Cutting a C₁₁H₁₁ cation with one pentagon into fragments: lower bounds in the Hubbard model

The neutral parent is C₁₁H₁₁, with the SMILES [CH2]C(=C)C=C1C=C([CH2])C([CH2])=C1. Its 11 carbons, numbered in that order, have one π orbital each, and the 11 bonds are 1–2–3, 4–5–6–7–8, 9–10, 2–4, 5–11, 7–9 and 9–11. The Hamiltonian is H = −t Σ hᵢⱼ + U Σ nᵢ↑nᵢ↓, where hᵢⱼ = Σσ (c†ᵢσ cⱼσ + h.c.) hops along a bond. Here t = 1 and U = 6, so energies are in units of t.

We bound E₀, the lowest energy of this finite lattice model with 10 π electrons, using interacting pieces of at most six atoms.

Bounds are rounded outwards (lower ones down, upper ones up). Gaps and percentages come from the printed numbers.

From above, the best determinant found, with Sᶻ = 1, gives −4.453 and a Lanczos vector of spin 1 over 213,444 determinants gives E₀ ≤ −5.800, with a hopping energy of −8.66. For a lower bound, put xᵢ = nᵢ − 1 and qᵢ = xᵢ²/2. Since Σxᵢ = −1, the on-site terms equal 6Σqᵢ − 3, and any multiple μ(Σxᵢ + 1) can be subtracted. If H is cut into pieces, E₀ is at least the sum of their lowest eigenvalues, each taken over all electron numbers N and spins S (Anderson's bound).

Start with the pentagons with linking pieces. A linking piece is a bond that those rings miss, with its neighbours if that makes at most six. Each term is shared equally among those of the five pieces that contain it. Here μ = −1.8, which leaves a constant of −1.2. Like pieces share a row.

piece | how many | N, S | energy ≥
−(h₁₂ + h₂₃) − 0.5(h₂₄ + h₄₅) + 6(q₁ + q₃) + 3(q₂ + q₄) + 2q₅ + 1.8(x₁ + x₃) + 0.9(x₂ + x₄) + 0.6x₅ | 1 | 5, 1/2 | −1.590
−0.5(h₂₄ + h₄₅ + h₅₆ + h₅,₁₁) + 3(q₂ + q₄) + 2(q₅ + q₆ + q₁₁) + 0.9(x₂ + x₄) + 0.6(x₅ + x₆ + x₁₁) | 1 | 4, 0 | −1.067
−0.5(h₅₆ + h₅,₁₁ + h₆₇ + h₉,₁₁) − (1/3)h₇₉ + 2(q₅ + q₆ + q₇ + q₉ + q₁₁) + 0.6(x₅ + x₆ + x₇ + x₉ + x₁₁) | 1 | 4, 1 | −1.257
−0.5h₆₇ − h₇₈ − (1/3)h₇₉ + 2(q₆ + q₇ + q₉) + 6q₈ + 0.6(x₆ + x₇ + x₉) + 1.8x₈ | 2 | 4, 1 | −1.067

So E₀ ≥ −1.2 − 1.590 − 1.067 − 1.257 − 2×1.067 = −7.248. The pieces' ground states disagree: ⟨h₂₄⟩ is 0.38 in {1, 2, 3, 4, 5} but 1.10 in {2, 4, 5, 6, 11} (the symmetry-averaged trial state has 0.74), and ⟨q₅⟩ is 0.059 in {1, 2, 3, 4, 5} but 0.205 in {2, 4, 5, 6, 11} (the trial state has 0.140). Moving a little of a term to the piece where it contributes the higher energy raises the sum.

The next table tunes the shares, then adds a free-electron piece that spans the whole graph (its minimum is −Σ|one-electron levels|), and then lets overlapping pieces trade terms Sᵢ·Sⱼ, xᵢxⱼ and longer hops that cancel in the sum. Each entry has its own tuned μ. A piece that lies inside a larger one is dropped.

pieces | how many | atoms in each | equal | tuned | free piece | trades | gap/hopping energy | seconds
bonds | 11 | 2 | −11.872 | −11.835 | −9.980 | −9.980 | 48% | 1.4
stars (an atom and its neighbours) | 7 | 3–4 | −7.551 | −6.591 | −6.591 | −6.584 | 9.1% | 1.8
connected triples | 15 | 3 | −8.492 | −8.085 | −8.060 | −7.849 | 24% | 3.2
pentagons with linking pieces | 5 | 4–5 | −7.225 | −6.419 | −6.419 | −6.359 | 6.5% | 4.4
connected sets of four | 20 | 4 | −8.163 | −6.591 | −6.591 | −6.528 | 8.4% | 12
bonds with all their neighbours | 7 | 5–6 | −7.240 | −6.311 | −6.311 | −6.208 | 4.7% | 12

For the bonds with all their neighbours, the three steps remove 65%, 0% and 7% of the equal shares' gap.

Here is a whole certificate on the bonds with all their neighbours, with the shares from the column “tuned” rounded. Here μ = −1.8, which leaves a constant of −1.2. Three pieces are left with no terms. Copies are images under the symmetries of H. A piece's slack is its mean in the symmetry-averaged trial state less its bound.

piece | copies | N, S | energy ≥ | slack
−(h₁₂ + h₂₃ + h₂₄) − 0.2h₄₅ + 6(q₁ + q₂ + q₃) + 4q₄ + 0.5q₅ + 1.8(x₁ + x₂ + x₃) + 1.3x₄ + 0.2x₅ | 1 | 4, 1 | −1.376 | 0.100
−0.4h₄₅ − 0.55h₅₆ − 0.45h₅,₁₁ − 0.15h₆₇ + q₄ + 2.75q₅ + 2.3q₆ + 0.35q₇ + 1.15q₁₁ + 0.25x₄ + 0.8x₅ + 0.65x₆ + 0.1x₇ + 0.35x₁₁ | 2 | 5, 1/2 | −0.805 | 0.146
−0.85(h₆₇ + h₉,₁₁) − (h₇₈ + h₇₉ + h₉,₁₀) + 2.55(q₆ + q₁₁) + 5.65(q₇ + q₉) + 6(q₈ + q₁₀) + 0.8(x₆ + x₁₁) + 1.7(x₇ + x₉) + 1.8(x₈ + x₁₀) | 1 | 6, 0 | −2.161 | 0.155

So E₀ ≥ −1.2 − 1.376 − 2×0.805 − 2.161 = −6.347. The slacks of all copies add up to 0.547, which is this certificate's gap, and 53% of that lies in the piece on {4, 5, 6, 7, 11} and its image. The best entry in the table of all the cuts gives −6.208 ≤ E₀ ≤ −5.800.